Coupled CH₃ tops in isobutyronitrile

In isobutyronitrile (SMILES CC(C)C#N), top 1 is a CH₃ on C and top 2 a CH₃ on C. Let φᵢ be top i's angle from the potential's minimum, right-handed about the bond that points out to it. With pᵢ = −i∂/∂φᵢ, yᵢ = 1 − cos 3φᵢ and sᵢ = sin 3φᵢ, the model on the torus is, in cm⁻¹,

H = 5.42p₁² + 5.42p₂² − 0.07p₁p₂ + 611y₁ + 611y₂ + 66y₁y₂ − 74s₁s₂.

The potential was fitted to MP2/def2-TZVP energies of relaxed structures (rms error 10 cm⁻¹), and the kinetic terms come from the moments of inertia; the rounded numbers define H. Each pᵢ is conserved modulo 3. Let E(σ₁,σ₂) be the lowest level with pᵢ ≡ σᵢ, and bound E(0,0), E(1,0), E(1,1) and E(1,−1) well enough to order them. All claims are about this model, not about experiment.

Bounds, including derived ones and the separated tops' levels, are rounded outwards (lower ones down, upper ones up), unless marked ≈. The percentage comes from the printed numbers.

First separate the tops, using −0.07p₁p₂ ≥ −0.035(p₁² + p₂²), 66y₁y₂ ≥ 0 and −74s₁s₂ ≥ −37(s₁² + s₂²). Then H ≥ h₁ + h₂, with h₁ = 5.385p₁² + 611y₁ − 37s₁² and h₂ the same for top 2. Plane waves with a bounded tail give their two lowest levels from below: h₁ has 112.118 and 331.984 for σ = 0, and 112.118 and 331.984 for σ = ±1. The sum of the two tops' lowest levels bounds a sector's lowest level. The smaller sum with one top excited, β, bounds its next level.

In every sector the separable bound is 224.236, and β = 444.102.

Against the upper bound E(0,0) ≤ 238.242924 found below, this is 14.0 too low (5.9% of E(0,0), in 400 ms), whereas the product state closest to the last Ritz vector below gives E(0,0) ≤ 238.55, 0.31 higher. Switching on one coupling at a time (uncertified), −0.07p₁p₂ moves the level by −0.0012 and leaves a slack of 0.75; 66y₁y₂ moves the level by 0.65 and leaves a slack of 0.66; −74s₁s₂ moves the level by −0.35 and leaves a slack of 13.

In waves with pᵢ = σᵢ + 3kᵢ, the diagonal is the kinetic energy plus 1288, and the elements for a step in (p₁, p₂) are −338.5 for ±(3, 0), −338.5 for ±(0, 3), 35 for ±(3, 3) and −2 for ±(3, −3). Keep |kᵢ| ≤ M. The Ritz vector's mean and variance, evaluated exactly, go into Temple's inequality with β. In the table it first beats the separable bound at M = 3, where it is 240.71 − 2744.2/(444.102 − 240.71) ≈ 227.2 for E(0,0). Differences between sectors are taken before the levels' bounds are rounded.

M | E(0,0) | E(1,0) − E(0,0) | E(1,1) − E(1,−1) | time
1 | [−2411, 411] | [−3249, 2826] | [−3829, 3845] | 10 ms
2 | [154, 265] | [−114, 113] | [−121, 121] | 20 ms
3 | [227, 241] | [−15, 14] | [−17, 17] | 30 ms
4 | [237.43, 238.37] | [−1.2, 1.0] | [−1.4, 1.4] | 40 ms
5 | [238.213, 238.247] | [−0.045, 0.035] | [−0.06, 0.06] | 70 ms
6 | [238.24231, 238.24298] | [−0.0010, 0.0007] | [−0.0014, 0.0014] | 100 ms
7 | [238.242916, 238.242924] | [−0.9×10⁻⁵, 1.3×10⁻⁵] | [−1.9×10⁻⁵, 1.9×10⁻⁵] | 200 ms
8 | [238.242923, 238.242924] | [4.55×10⁻⁶, 4.72×10⁻⁶] | [−1.6×10⁻⁷, 1.6×10⁻⁷] | 200 ms
9 | [238.242923, 238.242924] | [4.6557×10⁻⁶, 4.6567×10⁻⁶] | [−9×10⁻¹⁰, 9×10⁻¹⁰] | 400 ms
10 | [238.242923, 238.242924] | [4.6563×10⁻⁶, 4.6564×10⁻⁶] | [−3.4×10⁻¹², 3.2×10⁻¹²] | 400 ms
11 | [238.242923, 238.242924] | [4.6563×10⁻⁶, 4.6564×10⁻⁶] | [−7.7×10⁻¹⁴, −5.9×10⁻¹⁴] | 400 ms
12 | [238.242923, 238.242924] | [4.6563×10⁻⁶, 4.6564×10⁻⁶] | [−6.7987×10⁻¹⁴, −6.7955×10⁻¹⁴] | 500 ms
13 | [238.242923, 238.242924] | [4.6563×10⁻⁶, 4.6564×10⁻⁶] | [−6.7971×10⁻¹⁴, −6.7970×10⁻¹⁴] | 700 ms

The sign of E(1,0) − E(0,0) is fixed at M = 8 and the sign of E(1,1) − E(1,−1) is fixed at M = 11. The last row's bounds also put E(1,1) − E(1,0) in [4.6563×10⁻⁶, 4.6564×10⁻⁶], so the order in isobutyronitrile is E(0,0) < E(1,0) < E(1,1) < E(1,−1). The splitting E(1,0) − E(0,0) is 139.59 to 139.60 kHz. For independent tops the splittings would add; here the mean of E(1,±1) departs from that by an amount in [2.08×10⁻¹³, 2.09×10⁻¹³]. Alone, and uncertified, −0.07p₁p₂ would make E(1,1) − E(1,−1) equal to −4.4×10⁻¹⁴, and −74s₁s₂ to 3.0×10⁻¹⁵.

Gaps and ratios use the printed bounds unless stated. Intermediate decimals and uncertified values are each rounded from full precision. The conclusions use the row M = 13.